Free energy of the Ising model with couplings of both signs in a field on the Lieb lattice with two types of bond

The infinite Lieb lattice has sites A, B and C in each cell (x,y). With a bare letter meaning cell 0, the bonds of type 1 are the translates of A–B, A–B(−1,0) and A–C; those of type 2 are the translates of A–C(0,−1). Each site has a spin + or −, and δᵢⱼ is 1 for equal spins and 0 otherwise, while uᵢ is 1 for + and 0 for −. The Boltzmann weight has a factor (1/8)^δᵢⱼ for each bond of type 1, 8^δᵢⱼ for each bond of type 2 and (5/2)^uᵢ for each site. Up to a shift of the energy's zero, that is H = −ΣJσᵢσⱼ − hΣσᵢ with βJ₁ = −1.040, βJ₂ = 1.040 and βh = 0.458. Z sums these weights on a box of N sites with free boundaries. Bound p = lim (ln Z)/N, which is −βf per site.

Bounds are rounded outwards (lower ones down, upper ones up), and the gaps between them come from the printed numbers.

Label sublattices by y mod 2, and give the states +, − independent probabilities (1/691, 690/691) on A₀; (1, 0) on A₁; (134/135, 1/135) on B₀ and C₀; (1/26, 25/26) on B₁; (1/25, 24/25) on C₁. By Gibbs–Bogoliubov, p is at least any state's entropy plus its mean log weight, here 0.0716 + 0.0239 ln(1/8) + 0.3252 ln 8 + 0.5108 ln(5/2), so p ≥ 1.1661.

Order the sites by y, then x, then letter, and write the weight as a product of one factor W per site, which depends on that site and on a few earlier ones, its shield. Summing over the last site turns its W into a number R(shield), and so on backwards, so each site multiplies Z by between min R and max R. Moving a positive factor from some sites in one W to their translates in another leaves p unchanged, and can make R more even. Each site is numbered 0, and its shield 1, 2, … is the first k of its list, but always includes those before the semicolon, with which it interacts.
A: B(−1,0), C(0,−1); C(1,−1), C(−1,0), C(2,−1), C(−2,0), C(3,−1), C(−3,0), C(4,−1), C(−4,0)
B: A; C(1,−1), C(2,−1), C(3,−1), C(−1,0), C(4,−1), C(−2,0), C(5,−1), C(−3,0), C(6,−1)
C: A; C(−1,0), C(−2,0), B, C(1,−1), C(2,−1), C(−3,0), C(3,−1), C(−4,0), C(4,−1)

With nothing moved, only the sites that interact with site 0 matter.
A: W = (1/8)^(δ₀₁ − δ₀₂) · (5/2)^u₀, so R(++) = R(−−) = 5/2 + 1 = 7/2, R(+−) = 5/16 + 8 = 133/16, R(−+) = 20 + 1/8 = 161/8.
B: W = (1/8)^δ₀₁ · (5/2)^u₀, so R(+) = 5/16 + 1 = 21/16, R(−) = 5/2 + 1/8 = 21/8.
C: W = (1/8)^δ₀₁ · (5/2)^u₀, so R(+) = 5/16 + 1 = 21/16, R(−) = 5/2 + 1/8 = 21/8.
Hence 7/2 × 21/16 × 21/16 ≤ e^(3p) ≤ 161/8 × 21/8 × 21/8, and 0.598 ≤ p ≤ 1.645.

At k = 1, move factors from 1 of A to 0 of B; 2 of A to 0 of C; 1 of B to 0 of A and 1 of C to 0 of A.
A: W = (1/8)^(δ₀₁ − δ₀₂) · (4/5)^(u₁ − u₂) · (3/5)^u₀, so R(++) = R(−−) = 3/5 + 1 = 8/5, R(+−) = 3/50 + 32/5 = 323/50, R(−+) = 6 + 5/32 = 197/32.
B: W = (1/8)^δ₀₁ · (5/2)^(u₀ + u₁) · (5/4)^u₀, so R(+) = 125/128 + 5/2 = 445/128, R(−) = 25/8 + 1/8 = 13/4.
C: W = (1/8)^δ₀₁ · (5/2)^u₀ · (4/5)^u₀ · (5/3)^u₁, so R(+) = 5/12 + 5/3 = 25/12, R(−) = 2 + 1/8 = 17/8.
Hence 8/5 × 13/4 × 25/12 ≤ e^(3p) ≤ 323/50 × 445/128 × 17/8, and 0.794 ≤ p ≤ 1.289.

At k = 2, move factors from 1,2 of A to 0,2 of B; 2 of A to 0 of C; 1 of B to 0 of A; 2 of B to 0 of C and 1 of C to 0 of A.
A: W = (1/8)^(δ₀₁ − δ₀₂) · (5/2)^u₀ · 4^δ₁₂ · (17/16)^u₂ · (4/7)^u₀ · (2/3)^u₀, so R(++) = 4.048 + 4.250 = 8.298, R(+−) = 0.119 + 8.000 = 8.119, R(−+) = 8.095 + 0.133 = 8.228, R(−−) = 3.810 + 4.000 = 7.810.
B: W = (1/8)^δ₀₁ · (5/2)^u₀ · (1/4)^δ₀₂ · (7/4)^u₁ · (4/3)^u₂, so R(++) = 35/192 + 7/3 = 161/64, R(+−) = 35/64 + 7/16 = 63/64, R(−+) = 5/6 + 1/6 = 1, R(−−) = 5/2 + 1/32 = 81/32.
C: W = (1/8)^δ₀₁ · (5/2)^u₀ · (16/17)^u₀ · (3/4)^u₀ · (3/2)^u₁, so R(++) = R(+−) = 45/136 + 3/2 = 249/136, R(−+) = R(−−) = 30/17 + 1/8 = 257/136.
Hence, rounding outwards, 7.809 × 63/64 × 249/136 ≤ e^(3p) ≤ 8.298 × 81/32 × 257/136, and 0.881 ≤ p ≤ 1.228.

At k = 3, move factors from 1,2 of A to 0,2 of B; 1,2 of B to 0,3 of A; 2 of A to 0 of C; 1 of B to 0 of A; 2 of B to 0 of C and 1 of C to 0 of A.
A: W = (1/8)^(δ₀₁ − δ₀₂) · (5/2)^u₀ · (23/8)^δ₁₂ · (19/9)^δ₀₃ · (8/7)^u₂ · (6/11)^u₀ · (9/14)^u₀, so R(+++) = 9.366, R(++−) = 9.817, R(+−+) = 8.231, R(+−−) = 17.00, R(−++) = 16.92 + 0.14 = 17.06, R(−+−) = 8.316, R(−−+) = 5.321 + 2.875 = 8.196, R(−−−) = 8.590.
B: W = (1/8)^δ₀₁ · (5/2)^u₀ · (8/23)^δ₀₂ · (9/19)^δ₁₂ · (11/6)^u₁ · (16/13)^u₂, so R(+++) = R(++−) = 0.116 + 1.069 = 1.185, R(+−+) = R(+−−) = 0.573 + 0.638 = 1.211, R(−++) = R(−+−) = 1.070 + 0.154 = 1.224, R(−−+) = R(−−−) = 1.184 + 0.021 = 1.205.
C: W = (1/8)^δ₀₁ · (5/2)^u₀ · (7/8)^u₀ · (13/16)^u₀ · (14/9)^u₁, so R(−++) = R(−+−) = R(−−+) = R(−−−) = 1.777 + 0.125 = 1.902, and otherwise R = 1.901.
Hence, rounding outwards, 8.195 × 1.185 × 1.901 ≤ e^(3p) ≤ 17.07 × 1.225 × 1.903, and 0.971 ≤ p ≤ 1.228.

Next, arbitrary moved factors are optimized for each side separately, the lower one by a local search. The upper bound is then the Markov entropy decomposition, which replaces the entropy per site by that of a site given its shield. Gaps are relative to Δ = p − 0.4581, the gain over uniformly random states, which is 0.709 at the midpoint of the best bounds.
k | shield states | p ≥ | p ≤ | gap/Δ | time
1 | 8 | 0.882 | 1.240 | 50% | 0.1 s
2 | 12 | 0.942 | 1.214 | 38% | 0.1 s
3 | 24 | 1.010 | 1.187 | 25% | 0.1 s
4 | 48 | 1.040 | 1.180 | 20% | 0.2 s
6 | 192 | 1.091 | 1.171 | 11% | 0.4 s
8 | 768 | 1.091 | 1.169 | 11% | 2 s
10 | 3,072 | 1.093 | 1.169 | 11% | 32 s

No lower bound in the table beats the product state's, so the result is 1.1661 ≤ p ≤ 1.169. The Bethe approximation, 1.1682, is not excluded by the bounds. At k = 6, the upper bound is 1.645 with nothing moved, 1.240 with one-site factors, 1.174 with pairs and 1.171 with triples, as with all factors.

The local distribution that attains the k = 10 upper bound has, uncertified, ⟨δᵢⱼ⟩ = 0.029 on type 1, ⟨δᵢⱼ⟩ = 0.970 on type 2 and ⟨uᵢ⟩ = 0.513, against 0.024, 0.976 and 0.511 in the product state. With the weight (5/2)^(uᵢ) changed to w^(uᵢ), the bounds on p are these.
w | product state ≥ | k = 6 ≥ | k = 6 ≤
4/3 | 0.847 | 0.753 | 0.851
5/3 | 0.960 | 0.868 | 0.964
2 | 1.052 | 0.957 | 1.057
5/2 | 1.166 | 1.091 | 1.171
3 | 1.259 | 1.182 | 1.265
4 | 1.407 | 1.346 | 1.415
6 | 1.620 | 1.565 | 1.631